An angle-dependent inverse-square term in two dimensions

(a) In polar coordinates in two dimensions, let K = −∇² − 4/r + V(θ)/r² with V = 4 − (1/2) cos θ + 4 cos 2θ (ħ²/2m = 1). Decide whether K is bounded below, and if so enclose its lowest energy E₀.
(b) As in (a), with V = 4 − 2 cos θ + 4 cos 2θ.
(c) As in (a), with V = 8 − 9 cos θ + 4 cos 2θ.

Bounds are rounded outwards (lower ones down, upper ones up). Gaps and percentages come from the rounded numbers as printed.

(a) Let Λ be the lowest level of the angular operator H = −d²/dθ² + V. The radial problem has Λ/r², so by Hardy's inequality K is bounded below if Λ > 0, and not if Λ < 0. The ground state of H has no node, so work among states even in θ. With c = cos θ ∈ [−1, 1], V = 8c² − c/2.

For real W(θ), integrating ‖ψ′ + Wψ‖² by parts gives H = A†A + U, with A = d/dθ + W and U = V + W′ − W². As A†A ≥ 0, Λ ≥ inf U, and a number lies under U if the difference can be written with no negative term. With W = (bc + a) sin θ, U = b²c⁴ + 2abc³ + (a² − b² + 2b + 8)c² + (−2ab + a − 1/2)c − a² − b, and inf U is largest near a = 0.104 and b = −2.29. For W = (1/12 − 7c/3) sin θ,
  W′ = −14c²/3 + c/12 + 7/3 and W² = −49c⁴/9 + 7c³/18 + 87c²/16 − 7c/18 + 1/144
  U = 49c⁴/9 − 7c³/18 − 101c²/48 − c/36 + 335/144
  U − 103/50 = (49/9)(c² − c/28 − 1/5)² + (1/15)(c − 19/24)² + 59/8640 ≥ 0
so Λ ≥ 103/50 = 2.06.

Take ψ = 1 − 4c²/5, so that ψ′ = (8c/5) sin θ. Averaging over the normalized measure, ⟨cⁿ⁺²⟩/⟨cⁿ⟩ = (n + 1)/(n + 2) and odd moments vanish, so ⟨c²⟩ = 1/2, ⟨c⁴⟩ = 3/8 and ⟨c⁶⟩ = 5/16. Then
  norm = ⟨16c⁴/25 − 8c²/5 + 1⟩ = 6/25 − 4/5 + 1 = 11/25
  kinetic = ⟨−64c⁴/25 + 64c²/25⟩ = −24/25 + 32/25 = 8/25
  potential = ⟨128c⁶/25 − 8c⁵/25 − 64c⁴/5 + 4c³/5 + 8c² − c/2⟩ = 8/5 − 24/5 + 4 = 4/5
and Λ ≤ (8/25 + 4/5)/(11/25) = 28/11 < 2.546.

So K is bounded below. Its Friedrichs extension has E₀ = −16/(1 + 2√Λ)², which increases with Λ: E₀ ≥ −16/(1 + 2√(103/50))² > −1.069 and E₀ ≤ −16/(1 + 2√(28/11))² < −0.910.

So −1.069 ≤ E₀ ≤ −0.910, a gap of 17% of the binding energy. Numerically (uncertified) E₀ ≈ −0.9309. On the same scale the lower bound misses it by 15%, and the upper by 2.2%.

(b) With c = cos θ ∈ [−1, 1], V = 8c² − 2c.

With W = (bc + a) sin θ, U = b²c⁴ + 2abc³ + (a² − b² + 2b + 8)c² + (−2ab + a − 2)c − a² − b, and inf U is largest near a = 0.417 and b = −2.27. For W = (2/5 − 11c/5) sin θ,
  W′ = −22c²/5 + 2c/5 + 11/5 and W² = −121c⁴/25 + 44c³/25 + 117c²/25 − 44c/25 + 4/25
  U = 121c⁴/25 − 44c³/25 − 27c²/25 + 4c/25 + 51/25
  U − 151/80 = (c − 1/2)²[(121/25)(c + 7/22)² + 3/25] + 9c²/50 ≥ 0
so Λ ≥ 151/80 > 1.887.

Take ψ = 1 + c/4 − 3c²/4, so that ψ′ = (3c/2 − 1/4) sin θ. Averaging over the normalized measure, ⟨cⁿ⁺²⟩/⟨cⁿ⟩ = (n + 1)/(n + 2) and odd moments vanish, so ⟨c²⟩ = 1/2, ⟨c⁴⟩ = 3/8 and ⟨c⁶⟩ = 5/16. Then
  norm = ⟨9c⁴/16 − 3c³/8 − 23c²/16 + c/2 + 1⟩ = 27/128 − 23/32 + 1 = 63/128
  kinetic = ⟨−9c⁴/4 + 3c³/4 + 35c²/16 − 3c/4 + 1/16⟩ = −27/32 + 35/32 + 1/16 = 5/16
  potential = ⟨9c⁶/2 − 33c⁵/8 − 43c⁴/4 + 55c³/8 + 7c² − 2c⟩ = 45/32 − 129/32 + 7/2 = 7/8
and Λ ≤ (5/16 + 7/8)/(63/128) = 152/63 < 2.413.

So K is bounded below. Its Friedrichs extension has E₀ = −16/(1 + 2√Λ)², which increases with Λ: E₀ ≥ −16/(1 + 2√(151/80))² > −1.140 and E₀ ≤ −16/(1 + 2√(152/63))² < −0.948.

So −1.140 ≤ E₀ ≤ −0.948, a gap of 19% of the binding energy. Numerically (uncertified) E₀ ≈ −0.9864. On the same scale the lower bound misses it by 16%, and the upper by 3.9%.

(c) With c = cos θ ∈ [−1, 1], V = 8c² − 9c + 4.

With W = (bc + a) sin θ, U = b²c⁴ + 2abc³ + (a² − b² + 2b + 8)c² + (−2ab + a − 9)c − a² − b + 4, and inf U is largest near a = 1.76 and b = −1.91. For W = (7/4 − 15c/8) sin θ,
  W′ = −15c²/4 + 7c/4 + 15/8 and W² = −225c⁴/64 + 105c³/16 + 29c²/64 − 105c/16 + 49/16
  U = 225c⁴/64 − 105c³/16 + 243c²/64 − 11c/16 + 45/16
  U − 83/30 = (225/64)(c² − 14c/15 + 1/10)² + (1/32)(c − 1/2)² + 11/3840 ≥ 0
so Λ ≥ 83/30 > 2.766.

Take ψ = 1 + c, so that ψ′ = −sin θ. Averaging over the normalized measure, ⟨cⁿ⁺²⟩/⟨cⁿ⟩ = (n + 1)/(n + 2) and odd moments vanish, so ⟨c²⟩ = 1/2 and ⟨c⁴⟩ = 3/8. Then
  norm = ⟨c² + 2c + 1⟩ = 1/2 + 1 = 3/2
  kinetic = ⟨−c² + 1⟩ = −1/2 + 1 = 1/2
  potential = ⟨8c⁴ + 7c³ − 6c² − c + 4⟩ = 3 − 3 + 4 = 4
and Λ ≤ (1/2 + 4)/(3/2) = 3.

So K is bounded below. Its Friedrichs extension has E₀ = −16/(1 + 2√Λ)², which increases with Λ: E₀ ≥ −16/(1 + 2√(83/30))² > −0.855 and E₀ ≤ −16/(1 + 2√3)² < −0.802.

So −0.855 ≤ E₀ ≤ −0.802, a gap of 6.3% of the binding energy. Numerically (uncertified) E₀ ≈ −0.8393. On the same scale the lower bound misses it by 1.9%, and the upper by 4.4%.